Vibrational levels v = 0 to 4 of ⁸⁸Sr¹²⁷I

The ²Σ⁺ state of ⁸⁸Sr¹²⁷I, not rotating and with electron spin ignored, is modelled in cm⁻¹ on the whole line by

H = −0.3928 d²/dx² + V, V = 17110y² + 400y³ + 1600y⁴ + 1500y⁵ + 900y⁶, y = 1 − e⁻ˣ < 1.

Here x = 1.1(r − 3.036) for a bond length r in Å, and the reduced mass 51.932 u gives the kinetic coefficient K = 0.3928. V was fitted to CCSD(T)/def2-TZVPP energies from 2.74 to 3.38 Å (rms error 0.1 cm⁻¹ about its unrounded minimum) and made to keep a single well outside that range; the rounded numbers define H.

Enclose the eigenvalues E₀ < … < E₄. Could a single Morse curve have these 5 levels? All claims are about this model, not about experiment.

Bounds, including derived ones and any figure marked "at least", are rounded outwards (lower ones down, upper ones up). Unless stated otherwise, widths and differences come from the printed numbers.

A lower bound on E₄ from a trial function needs one on E₅ first. The Morse curve M = 17150(y + 0.0004)² − 2 lies under V, since V − M ≈ 1.997 − 13.72y − 40y² + 400y³ + 1600y⁴ + 1500y⁵ + 900y⁶ is never negative for y ≤ 1 (Sturm's theorem). Its levels, 164.2183(v + ½) − 0.3928(v + ½)² − 2, are lower bounds by the min–max principle: E₀ ≥ 80.0, E₁ ≥ 243.4, E₂ ≥ 406.0, E₃ ≥ 567.9, E₄ ≥ 729.0 and E₅ ≥ 889.3.

As trial functions take φ_v = exp(−(208.67 − v)x − 209.1e⁻ˣ) L_v^(417.34 − 2v)(418.2e⁻ˣ), with L a Laguerre polynomial. They are the eigenfunctions of a Morse curve close to 17174(y + 0.000335)², and their mean energies ε and variances σ² are rational. Kato's inequalities, ε − σ²/(β − ε) ≤ E_v ≤ ε + σ²/(ε − α) for E_(v−1) ≤ α < ε < β ≤ E_(v+1), pass each level's best bound so far to its neighbour. Going down, the first step is 731.31391 − 1.252/(889.3 − 731.31391) for E₄. Going up from E₀ ≤ 81.9133, the first step is 245.22587 + 0.4239/163.31257 for E₁.

v | ε | σ² | lower | upper
0 | 81.91323 | 0.2124 | 81.9119 | 81.9133
1 | 245.22587 | 0.4239 | 245.2232 | 245.2285
2 | 407.89476 | 0.4023 | 407.8922 | 407.8973
3 | 569.92307 | 0.5011 | 569.9199 | 569.9262
4 | 731.31391 | 1.252 | 731.3059 | 731.3217

Lehmann's method uses all functions at once: if (H − λ)(H − 889.3) is negative on a j-dimensional space, at least j levels lie between λ and 889.3, and as at most 5 lie below that, E_(5−j) > λ. Take exp(−(204.67 + k)x − 209.1e⁻ˣ) for k = 0, …, N − 1, which span φ₀ to φ₄ at N = 5. With Ritz values from above, the widths, in parts per million of the fundamental (163.3 cm⁻¹), are as follows. The first row is the table above, and the others are taken before rounding. Only the first row's time includes optimizing the exponents.

functions | E₀ | E₁ | E₂ | E₃ | E₄ | time
one each | 8.6 | 32 | 31 | 39 | 97 | 600 ms
N = 5 | <0.001 | 0.0032 | 2.5 | 8.0 | 45 | 7 ms
N = 9 | <0.001 | <0.001 | <0.001 | <0.001 | 0.49 | 8 ms
N = 13 | <0.001 | <0.001 | <0.001 | <0.001 | <0.001 | 10 ms

For v = 2, ε is provably below E_v (by 0.00032), so the mean alone would have been a false upper bound. The best of these enclosures for ⁸⁸Sr¹²⁷I, rounded outwards, are:

v | E_v | E_v − 2E_(v−1) + E_(v−2)
0 | [81.91203, 81.91204] | –
1 | [245.22584, 245.22585] | –
2 | [407.89508, 407.89509] | [−0.64459, −0.64455]
3 | [569.92238, 569.92239] | [−0.64196, −0.64192]
4 | [731.31027, 731.31028] | [−0.63943, −0.63939]

A Morse spectrum has equal second differences, so these levels are not one. Extrapolating it from the lowest three gives 6E₂ − 8E₁ + 3E₀ for v = 4. That lies in [731.29977, 731.29994], and is too low by at least 0.010 cm⁻¹.

Gaps and ratios use the printed bounds unless stated. Intermediate decimals and uncertified values are each rounded from full precision.